Klein–Gordon levels of a spinless particle in the Yukawa potential, from both sides

In the continuum in two dimensions (ħ = c = 1, unit mass), (E − V)²ψ = (1 − ∇²)ψ with V = −1.2e^(−0.005r)/r. The less singular solution is taken at r = 0. Bound the lowest positive E for |m| = 2, |m| = 3 and |m| = 4. Errors are relative to the binding energy 1 − E.

Bounds are rounded outwards (lower ones down, upper ones up). Errors come from the printed numbers; those marked "under" are worst cases, rounded up.

In each sector, and for any φ(r), completing a square gives 1 − ∇² ≥ M = 1 + φ′ + (2|m| + 1)φ/r − φ². A solution needs (E − V)² ≥ M somewhere, and V ≤ 0, so E ≥ inf L with L = V + √M. From above, a trial energy E < 1 is at or above the level once ⟨(E − V)²⟩ ≥ 1 + ⟨p²⟩ in some state, so any reduced radial function u gives E ≤ ⟨V⟩ + √(1 + ⟨p²⟩ − ⟨V²⟩ + ⟨V⟩²). From a simple start, and with coefficients from convex optimization, each step adds the term that does best and can be rounded and proved in interval arithmetic, with near ties going to the shorter formula. A few of the others, picked by rank, are compared with it, using unrounded and uncertified optima. The tables give L at a few radii, the lower bound's error, and the time to round and prove it. Errors are measured from the middle of a validated node count's interval.

Take |m| = 2. As V ≥ −1.2/r, N = ½ + √(4 − 1.44) ≈ 2.10000 gives E ≥ N/√(N² + 1.44) ≥ 0.8682 (4.7%).
1. With φ = 0.43/r + 0.4875, M = 1.5351/r² + 2.01825/r + 0.76234375 and L ≥ 0.8731, tightest at r ≈ 3.0 and ∞.
2. Adding r e^(−0.2r) removes 86% of the error. That gain would be 98% as large with r/(25 + r²) and 58% with 1/√r. With φ = 0.41/r + 0.4858 + 0.0042r e^(−0.2r), M = 1.4719/r² + 2.030644/r + 0.76399836 + 0.021756e^(−0.2r) − 0.00492072r e^(−0.2r) − 0.00001764r²e^(−0.4r) and L ≥ 0.87402, tightest at r ≈ 1.8 and 5.2.
3. Adding r/(400 + r²) removes 42% of the error. That gain would be 99% as large with r e^(−0.05r) and 15% with 1/(0.5 + r). With φ = 0.413/r + 0.4857 + 0.003r e^(−0.2r) + 0.203r/(400 + r²), φ′ + 5φ/r = 1.652/r² + 2.4285/r + 0.0006(30 − r)e^(−0.2r) + 0.812(600 + r²)/(400 + r²)² and L ≥ 0.874082, tightest at r ≈ 2.2 and 6.7.
4. Adding e^(−0.2r) removes 99% of the error. That gain would be 98% as large with r/(20 + r) and 60% with r/√(0.25 + r²). With φ = 0.4003/r + 0.4856 + 0.00134r e^(−0.2r) + 0.35065r/(400 + r²) + 0.010105e^(−0.2r), φ′ + 5φ/r = 1.6012/r² + 2.428/r + 0.000268(30 − r)e^(−0.2r) + 1.4026(600 + r²)/(400 + r²)² + 0.002021(25/r − 1)e^(−0.2r) and L ≥ 0.8741678, tightest at r ≈ 1.7, 4.2 and 9.6.
A node count gives 0.87416898 < E < 0.87416899.
step | L(1) | L(2.7) | L(4.7) | L(7.3) | L(10) | error | time
1 | 0.8834 | 0.8732 | 0.8737 | 0.8748 | 0.8756 | 0.85% | 50 ms
2 | 0.87488 | 0.87410 | 0.87404 | 0.87420 | 0.87481 | 0.12% | 0.1 s
3 | 0.87596 | 0.874108 | 0.874130 | 0.874089 | 0.874242 | 0.069% | 0.2 s
4 | 0.8741827 | 0.8741688 | 0.8741680 | 0.8741690 | 0.8741680 | 0.00094% | 0.4 s
u = r^(5/2) e^(−0.59r) has ⟨p²⟩ = 0.3481, ⟨V⟩ ≈ −0.277276 and ⟨V²⟩ ≈ 0.096925, so the root is about 1.152414 and E ≤ 0.87514 (0.77%). u = r^2.1 e^(−0.496r) has ⟨p²⟩ ≈ 0.35145142857, ⟨V⟩ ≈ −0.27750638878 and ⟨V²⟩ ≈ 0.10210504702, so the root is about 1.15167537847 and E ≤ 0.8741689897 (under 8×10⁻⁶%). The Schrödinger level, near 0.8907 with its rest mass, is too high by about 13%.

Take |m| = 3. As V ≥ −1.2/r, N = ½ + √(9 − 1.44) ≈ 3.24955 gives E ≥ N/√(N² + 1.44) ≥ 0.9380 (11%).
1. With φ = 0.38/r + 0.332, M = 2.1356/r² + 2.07168/r + 0.889776 and L ≥ 0.94312, tightest at r ≈ 7.9.
2. Adding r e^(−0.05r) removes 90% of the error. That gain would be 98% as large with r/(400 + r²). With φ = 0.31/r + 0.33 + 0.001723r e^(−0.05r), M = 1.7639/r² + 2.1054/r + 0.8911 + 0.01271574e^(−0.05r) − 0.00122333r e^(−0.05r) − 0.000002968729r²e^(−0.1r) and L ≥ 0.943844, tightest at r ≈ 6.6 and 18.
3. Adding r/(25 + r²) removes 88% of the error. That gain would be 94% as large with r/(50 + r). With φ = 0.275/r + 0.33 + 0.00149r e^(−0.05r) + 0.05535r/(25 + r²), φ′ + 7φ/r = 1.65/r² + 2.31/r + 0.0000745(160 − r)e^(−0.05r) + 0.1107(100 + 3r²)/(25 + r²)² and L ≥ 0.9439141, tightest at r ≈ 4.3, 7.1 and 12.
A node count gives 0.943924021 < E < 0.943924022.
step | L(4) | L(6.7) | L(10) | L(15) | L(20) | error | time
1 | 0.94738 | 0.94329 | 0.94335 | 0.94430 | 0.94506 | 1.4% | 50 ms
2 | 0.944515 | 0.943845 | 0.943899 | 0.943862 | 0.943856 | 0.14% | 0.1 s
3 | 0.9439151 | 0.9439150 | 0.9439152 | 0.9439217 | 0.9439997 | 0.018% | 0.2 s
u = r^(7/2) e^(−0.37r) has ⟨p²⟩ = 0.1369, ⟨V⟩ ≈ −0.1210161 and ⟨V²⟩ ≈ 0.0173221, so the root is about 1.0649990 and E ≤ 0.943983 (0.11%). u = r^3.25 e^(−0.346r) has ⟨p²⟩ ≈ 0.1389710210, ⟨V⟩ ≈ −0.1219131465 and ⟨V²⟩ ≈ 0.0178249384, so the root is about 1.0658371817 and E ≤ 0.943924036 (0.000026%).

Take |m| = 4. As V ≥ −1.2/r, N = ½ + √(16 − 1.44) ≈ 4.31576 gives E ≥ N/√(N² + 1.44) ≥ 0.9634 (19%).
1. With φ = 0.5/r + 0.248, M = 3.75/r² + 1.984/r + 0.938496 and L ≥ 0.96857, tightest at r ≈ 14.
2. Adding r e^(−0.05r) removes 93% of the error. That gain would be 99% as large with r/(400 + r²). With φ = 0.264/r + 0.246 + 0.002205r e^(−0.05r), M = 2.042304/r² + 2.084112/r + 0.939484 + 0.02088576e^(−0.05r) − 0.00119511r e^(−0.05r) − 0.000004862025r²e^(−0.1r) and L ≥ 0.969144, tightest at r ≈ 8.4 and 19.
3. Adding r e^(−0.02r) removes 41% of the error. That gain would be 94% as large with r/(2500 + r²). With φ = 0.284/r + 0.246 + 0.0015r e^(−0.05r) + 0.000351r e^(−0.02r), φ′ + 9φ/r = 2.272/r² + 2.214/r + 0.000075(200 − r)e^(−0.05r) + 0.00000702(500 − r)e^(−0.02r) and L ≥ 0.969163, tightest at r ≈ 11 and 21.
A node count gives 0.969190440 < E < 0.969190441.
step | L(7) | L(12) | L(17) | L(24) | L(30) | error | time
1 | 0.97397 | 0.96878 | 0.96869 | 0.96940 | 0.96996 | 2.0% | 40 ms
2 | 0.969192 | 0.969178 | 0.969152 | 0.969195 | 0.969397 | 0.15% | 0.1 s
3 | 0.969449 | 0.969168 | 0.969173 | 0.969174 | 0.969257 | 0.089% | 0.2 s
u = r^(9/2) e^(−0.28r) has ⟨p²⟩ = 49/625 = 0.0784, ⟨V⟩ ≈ −0.0689260 and ⟨V²⟩ ≈ 0.0054439, so the root is about 1.0381266 and E ≤ 0.969201 (0.034%). u = r^4.3 e^(−0.266r) has ⟨p²⟩ ≈ 0.0775111628, ⟨V⟩ ≈ −0.0684944855 and ⟨V²⟩ ≈ 0.0054126200, so the root is about 1.0376849413 and E ≤ 0.969190456 (0.000050%).

Without the node counts, the best bounds above put the steps from one of these levels to the next between 0.069745 and 0.069757, and between 0.025238 and 0.025277.